Delsarte–Yudin bounds for 74 axes on ℝP³ with the Riesz repulsion 1/r⁵

N = 74 undirected axes in ℝ⁴ act as classical particles. Two at an angle θ have the distance r = sin θ. (As unit quaternions they are orientations of a rigid body, and θ is half the rotation angle.) The energy E sums 1/r⁵ over all 2701 pairs, and E₀ is its minimum.

Bounds are rounded outwards (lower ones down, upper ones up). Gaps come from the printed bounds.

With t = cos²θ, a pair has f(t) = 1/(1 − t)^(5/2). The zonal polynomials of ℝP³ are P₁ = (4t − 1)/3, P₂ = (16t² − 12t + 1)/5, P₃ = (64t³ − 80t² + 24t − 1)/7, P₄ = (256t⁴ − 448t³ + 240t² − 40t + 1)/9, P₅ = (1024t⁵ − 2304t⁴ + 1792t³ − 560t² + 60t − 1)/11, … By the addition theorem, each structure factor S_k = 1 + (1/37) Σ_pairs P_k(t) is a sum of squares. For h = Σ c_k P_k,
E = 2738 c₀ − 37 h(1) + Σ_pairs (f − h) + 37 Σ_(k≥1) c_k S_k,
so E₀ ≥ 2738 c₀ − 37 h(1) if h ≤ f and c₁, c₂, … ≥ 0.

Where should h touch f? The uniform moments are ⟨t^j⟩ = 1/4, 1/8, 5/64, 7/128, 21/512, 33/1024, … If S₁ to S_m vanished, a particle's 73 partners would have Σ t^j = 74⟨t^j⟩ − 1 = 35/2, 33/4, 153/32, 195/64, 521/256, 709/512, … up to j = m. Rule m, the Gauss or Radau quadrature for these sums, puts w partners at each root t of a polynomial. As f's derivatives are nonnegative, its Hermite interpolant there is an h ≤ f. Each has c_k ≥ 0, and proves E₀ ≥ 37 Σ w f. The last column is the rule's own 1 + Σ w P_(m+1)(t), which no real configuration can make negative. All entries are calculated from the unrounded t and w.
m | polynomial | t (w) | f(t) | lower bound | S_(m+1)
1 | 146t − 35 | 0.240 (73) | 1.984 | 5359 | −13
2 | t(70t − 33) | 0 (35.88), 0.471 (37.12) | 1.000, 4.923 | 8089 | −8.2
3 | 512t² − 354t + 27 | 0.087 (51.47), 0.604 (21.53) | 1.257, 10.14 | 10471 | −5.0
4 | t(144t² − 128t + 21) | 0 (22.9), 0.217 (35.53), 0.672 (14.57) | 1.000, 1.844, 16.21 | 12008 | −2.2
5 | 1248t³ − 1280t² + 300t − 9 | 0.035 (34.43), 0.296 (26.34), 0.694 (12.23) | 1.093, 2.406, 19.38 | 12505 | 1.5
At m = 6, the rule has a root outside (0, 1). Rule 5 has S₇ = 5.6, S₈ = −3.4, S₉ = 1.6, S₁₀ = 0.90, S₁₁ = 1.2.

For an explicit h of degree 4, round the nodes to 0, 0.2, 0.2, 0.65, 0.65 (doubled where h is tangent). Calculated unrounded and shown to 4 decimals, f's divided differences are
order 0: 1, 1.7469, 1.7469, 13.7984, 13.7984
order 1: 3.7346, 5.4592, 26.7811, 98.5603
order 2: 8.6225, 47.3822, 159.5092
order 3: 59.6302, 249.1711
order 4: 291.6014
h = 1 + 3.7346t + 8.6225t(t − 0.2) + 59.6302t(t − 0.2)² + 291.6014t(t − 0.2)²(t − 0.65)
= 1 − 3.1863t + 72.2509t² − 246.5513t³ + 291.6014t⁴
= 5.9199 + 29.9193 P₁ + 40.1761 P₂ + 28.8478 P₃ + 10.2516 P₄.
Here f − h = t(t − 0.2)²(t − 0.65)² f⁽⁵⁾(ξ)/120 ≥ 0, h(1) = 115.1147 and E₀ ≥ 11949.

Rule 5 violates S₈ ≥ 0. Linear programs go further, with h ≤ f proved in interval arithmetic.
degree | k > 5 held at S_k ≈ 0 | nearest shells t (w) with w ≥ 0.01, uncertified | lower bound | next S_k ≤ −0.002 (k ≤ 20) | seconds
8 | 8 | 0.075 (25.07), 0.318 (23.07), 0.697 (11.88) | 12557 | S₉ = −2.1 | 0.05
9 | 8, 9 | 0.156 (17.72), 0.351 (17.54), 0.7 (11.52) | 12600 | S₁₀ = −0.44 | 0.05
10 | 8, 9, 10 | 0.183 (16.51), 0.361 (15.74), 0.701 (11.45) | 12607 | S₁₃ = −0.22 | 0.08
13 | 8, 9, 10, 13 | 0.184 (16.29), 0.361 (15.65), 0.701 (11.45) | 12607 | S₁₅ = −0.45 | 0.08
20 | 8, 9, 10, 15 | 0.186 (16.05), 0.361 (15.56), 0.701 (11.45) | 12607 | – | 0.09

The best of 1000 numerical descents has, numerically, 39 kinds of site, with t from 0 to 0.756. Its verified energy gives 12607 ≤ E₀ ≤ 12798. Relative to the upper bound, the gap is 58% at degree 1, 37% at 2, 18% at 3, 6.2% at 4, 2.3% at 5, 1.9% at 8, 1.5% at 9, 1.5% at 10, 1.5% at 13 and 1.5% at 20.

Of the remaining gap of 191, Σ (f − h) supplies 60.7% (all shares are uncertified, and from unrounded values). Here the trial's pairs are assigned to the relaxed optimum's nearest shell in t:
r | partners, relaxed | partners, trial | share of gap
0.547 | 11.5 | 11.86 | 53.2%
0.799 | 15.6 | 14.62 | 7.0%
0.902 | 16.0 | 16 | 0.4%
0.976 | 15.9 | 13.41 | 0.1%
0.996 | 14.0 | 17.11 | under 0.1%
The S_k supply 39.3%, with 0.1% from those that the next table leaves out. Forbidding P_k at degree 20 adds the last column to the relative gap. A 0 means zero within the solvers' tolerance.
k | c_k | relaxed S_k | trial S_k | share of gap | loss
1 | 39.8 | 0 | 1.3×10⁻⁵ | under 0.1% | 74%
2 | 59.5 | 0 | 0.00058 | 0.7% | 52%
3 | 52.2 | 0 | 0.00066 | 0.7% | 31%
4 | 29.4 | 0 | 0.0073 | 4.2% | 16%
5 | 8.94 | 0 | 0.034 | 6.0% | 3.7%
6 | 0 | 2.2 | 2.6 | 0% | 0
7 | 0 | 3.0 | 2.0 | 0% | 0
8 | 1.71 | 0 | 0.33 | 10.9% | 0.68%
9 | 1.54 | 0 | 0.35 | 10.4% | 0.38%
10 | 0.473 | 0 | 0.69 | 6.3% | 0.038%

No slack term can exceed the gap, so a ground state has every r ≥ 0.32 (by interval bounds on the last f − h; the trial's least is 0.494) and S₁ ≤ 191/(37c₁) ≤ 0.13.